Ground-state bootstrap of two coupled Kerr oscillators

Bosonic modes a and b have, with no cut-off on the number of quanta,
  H = a†²a² + b†²b² − 0.5(a†b + b†a).
Bound its lowest eigenvalue E₀ on both sides.

Bounds, including derived ones, are rounded outwards (lower ones down, upper ones up). Widths, growth factors and percentages come from the printed numbers.

H conserves a†a + b†b. Means are taken in a ground state, averaged over all phase rotations that fix H, (a, b) → (b, a) and complex conjugation, so they are real. The equations of motion are
  [a, H] = 2a†a² − 0.5b
  [b, H] = 2b†b² − 0.5a
No operator lowers the ground energy, so ⟨O†[H, O]⟩ ≥ 0:
  O = a: −2⟨a†²a²⟩ + 0.5⟨b†a⟩ ≥ 0
  O = a†: 2⟨a†²a²⟩ + 4⟨a†a⟩ − 0.5⟨b†a⟩ ≥ 0
  O = a†a: 0.5⟨b†a⟩ ≥ 0
  O = a†b: 2⟨a†²b†a²b⟩ − 2⟨a†b†²ab²⟩ + 0.5⟨a†b†a²⟩ + 4⟨a†b†ab⟩ − 0.5⟨b†²ab⟩ − 2⟨b†²b²⟩ + 0.5⟨b†a⟩ ≥ 0

A product of two consecutive integers is nonnegative, so it may be subtracted:
  H − 0.000932(a†a − 1)(a†a − 2) − 0.000932(b†b − 1)(b†b − 2) − 0.284(a†a + b†b − 1)(a†a + b†b − 2) − 0.00047(a†a + b†b − 2)(a†a + b†b − 3) = 0.714598a†²a² − 0.56894a†b†ab + 0.714598b†²b² + 0.571744a†a − 0.5(a†b + b†a) + 0.571744b†b − 0.574548
This equals −0.59 + Σ v†Gv, where the positive pivots of G's Gaussian elimination show that it is a sum of squares:
  v = (b†b, b†a, a†b, a†a, 1), G = [0.434, −0.249, 0.249, −0.42947, −0.003628; −0.249, 0.145, −0.143, 0.249, −0.0011; 0.249, −0.143, 0.145, −0.249, −0.0009; −0.42947, 0.249, −0.249, 0.434, −0.003628; −0.003628, −0.0011, −0.0009, −0.003628, 0.015452], pivots ≈ 0.43, 0.0021, 0.0021, 0.0031, 0.0086
    v†Gv = 0.434a†²a² − 0.143(a†²b² + b†²a²) − 0.56894a†b†ab + 0.434b†²b² + 0.571744a†a − 0.5(a†b + b†a) + 0.571744b†b + 0.015452
  v = (b², a²), G = [0.280598, 0.143; 0.143, 0.280598], pivots ≈ 0.28, 0.21
    v†Gv = 0.280598a†²a² + 0.143(a†²b² + b†²a²) + 0.280598b†²b²
So E₀ ≥ −0.59. With squares only, the optimum has ⟨(a†a + b†b − 1)(a†a + b†b − 2)⟩ = −0.13, which no whole number of quanta allows. Imposing the sign of such products, near the mean numbers that diagonalization gives for the Kerr modes and their total, closes 24% of its distance from the best upper bound found below.

By themselves, squares O†O with O above degree 2 add nothing, since their leading terms can't cancel. They count in the rows that impose both ⟨O†O⟩ ≥ 0 and ⟨O†[H, O]⟩ ≥ 0, which do not use the products. The table has the least and greatest ⟨H⟩ that the constraints allow, for all O up to a degree, from exactly checked semidefinite duals. The width between them is relative to 0.375, the best upper bound's gain over the best coherent state, whose energy is about −0.125.

constraints | free moments | lower | upper | width | seconds
squares only | 6 | −0.603 | none | — | 0.08
squares and such products | 6 | −0.578 | none | — | 0.1
both, degree 2 | 10 | −0.603 | −0.041 | 1.5 | 0.2
both, degree 3 | 17 | −0.500000001 | −0.441 | 0.16 | 0.3
both, degree 4 | 25 | −0.500000001 | −0.499999999 | 5.3×10⁻⁹ | 0.6

A trial state with 30 oscillator states a mode gives E₀ ≤ −0.499999999. With constraints left out at degree 3, each bound's distance from the opposite end of the best interval, [−0.500000001, −0.50000], grows by the factor in brackets:

restriction | lower | upper
O above degree 2 only annihilates | −0.579 (×7.9×10⁷) | −0.050 (×7.6)
O above degree 2 has at most one creation operator | −0.533 (×3.3×10⁷) | −0.054 (×7.6)
no O above degree 2 mixes modes | −0.536 (×3.6×10⁷) | −0.127 (×6.3)
⟨O†[H, O]⟩ ≥ 0 only to degree 2, stationarity kept | −0.500000001 (×1.0) | −0.054 (×7.6)
⟨O†O⟩ only to degree 2 | −0.589 (×8.9×10⁷) | −0.428 (×1.2)

With ⟨H⟩ at most the trial state's energy, the constraints bound other means, beside uncertified values.

mean of | certified at degree 3 | an optimum with squares only
a†a | [0.49999, 0.50001] | 0.73
a†²a² | [−0.00001, 0.00001] | 0.016
a†b + b†a | [0.99999, 1.00001] | 1.27
a†b†ab | [−0.00001, 0.00001] | 0.37

The best coherent state, rounded to a = 0.5 and b = 0.5, gives E₀ ≤ −0.125. On the Fock states |0, 1⟩, |1, 0⟩,
  H = [0, −0.5; −0.5, 0],
and the vector (1, 1) gives E₀ ≤ −0.50000. The ratio ⟨a†²a²⟩/⟨a†a⟩² is in [0, 0.0001], so the number distribution is narrower than Poisson's. The covariance of a†a and b†b is negative, in [−0.25003, −0.24998].